O(3) quantum rotors on the dimerized chain

Each site of the infinite dimerized chain (odd and even bonds alternate) has a unit vector n with 3 components, whose squared angular momentum L² has levels l(l + 1). A site has 1 odd bond and 1 even bond.
H = ½ Σ L_i² − ½ Σ_odd n_i·n_j − Σ_even n_i·n_j.
Bound the ground-state energy per site, e.

Bounds are rounded outwards (lower ones down, upper ones up). Gaps come from the printed bounds.

Write the coupling as −¾n·γn, where the matrix γ has 1/3 on odd bonds and 2/3 on even bonds. Then −1 ≤ γ ≤ 1, and dropping L² gives e ≥ −3/4. Next give each bond the share |γ_ij| of its ends' kinetic energy. Its ground state is rotation invariant, and there it is |γ_ij| times the pendulum L² − (3/2) cos θ, with cos θ = n_i·n_j, which is tridiagonal on the zonal harmonics C_l, since cos θ C_l = ((l + 1)C_(l+1) + l C_(l−1))/(2l + 1). Its off-diagonal entries are negative, so putting any positive numbers in place of the C_l bounds it by the least ratio of a row's value to its C_l. Successive ratios C_l/C_(l−1) = 0.224, 0.0955, 0.0561, 1, 1, … give at least −0.336. The shares add up to ½ per site, so e ≥ −0.168.

Completing a square gives L_i² ≥ div F_i − F_i² for any tangent field F_i. For a matrix B = b(γ), let F_i be the part of (Bn)_i tangent to the sphere, and s = n_i·(Bn)_i. Then L_i² ≥ 2(B_ii − s) + s² − (Bn)_i², and s² − 2s ≥ −1. What is left of H is a quadratic form in unit vectors, which its extreme eigenvalue bounds, so
e ≥ tr b − 1/2 − ½ max(b² + (3/2)γ),
with the trace taken per site and the maximum over −1 ≤ γ ≤ 1. Closed walks, with steps u = 1/3 and v = 2/3, give tr γ² = u² + v² = 5/9, tr γ⁴ = u⁴ + 4u²v² + v⁴ = 11/27 and tr γ⁶ = u⁶ + 9u⁴v² + 9u²v⁴ + v⁶ = 245/729, while tr γ = tr γ³ = tr γ⁵ = 0.
b = 1.273 − 0.589γ has tr b = 1.273 and b² + (3/2)γ = 1.620529 + 0.000406γ + 0.346921γ² ≤ 1.9679, so e ≥ −0.211.
b = 1.34 − 0.612γ − 0.14γ² has tr b ≈ 1.26222 and b² + (3/2)γ = 1.7956 − 0.14016γ − 0.000656γ² + 0.17136γ³ + 0.0196γ⁴ ≤ 1.8458, so e ≥ −0.161.
b = 1.337 − 0.56γ − 0.162γ² − 0.078γ³ has tr b = 1.247 and b² + (3/2)γ = 1.787569 + 0.00256γ − 0.119588γ² − 0.027132γ³ + 0.113604γ⁴ + 0.025272γ⁵ + 0.006084γ⁶ ≤ 1.7884, so e ≥ −0.148.
The spherical model's b = √(1.72 − (3/2)γ) has tr b ≥ 1.2226 by Gauss quadrature, so e ≥ −0.138.

From above, independent rotors with |ψ|² = exp(κ cos θ) have ⟨cos θ⟩ = m(κ) = coth κ − 1/κ and energy ¼κm − ¾m². No κ that was tried goes below 0. Let h = (3/2)γn. The Jastrow state |ψ|² = exp(½β Σ n·h) has, by parts, the energy (¼β − ½)⟨n·h⟩. Take β = 0.94. Its bonds are independent, so ⟨n·h⟩ = ½m(0.47) + m(0.94) ≥ 0.3735, and e ≤ −0.098.

The table collects the lower bounds, by the degree of b. Gaps to −0.098 are relative to the best trial state's |e|, 0.098.
method | e ≥ | gap | seconds
single bonds | −0.168 | 71% | –
degree 1 | −0.211 | 115% | 0.005
degree 2 | −0.161 | 64% | 0.006
degree 3 | −0.148 | 51% | 0.007
degree 5 | −0.139 | 42% | 0.01
degree 8 | −0.138 | 41% | 0.03
square root | −0.138 | 41% | 0.1
So −0.138 ≤ e ≤ −0.098. Second-order perturbation theory gives −(1/2 × 1/4 + 1/2 × 1)/6 ≈ −0.104, which isn't excluded. Spin waves give −3/4 + 1.091 ≈ 0.34, above a trial state.

With N components, the coupling scaled as N(N − 1), and the better lower bound's gap relative to the size of the upper bound:
N | factor | e ≥ (bonds) | e ≥ (square root) | e ≤ | state | gap
2 | 1/3 | −0.0571 | −0.0573 | −0.0332 | Jastrow | 72%
5 | 10/3 | −0.550 | −0.394 | −0.327 | Jastrow | 20%
9 | 12 | −1.944 | −1.295 | −1.169 | Jastrow | 11%
16 | 40 | −6.444 | −4.122 | −3.877 | Jastrow | 6.3%
32 | 496/3 | −26.42 | −16.55 | −15.99 | Jastrow | 3.5%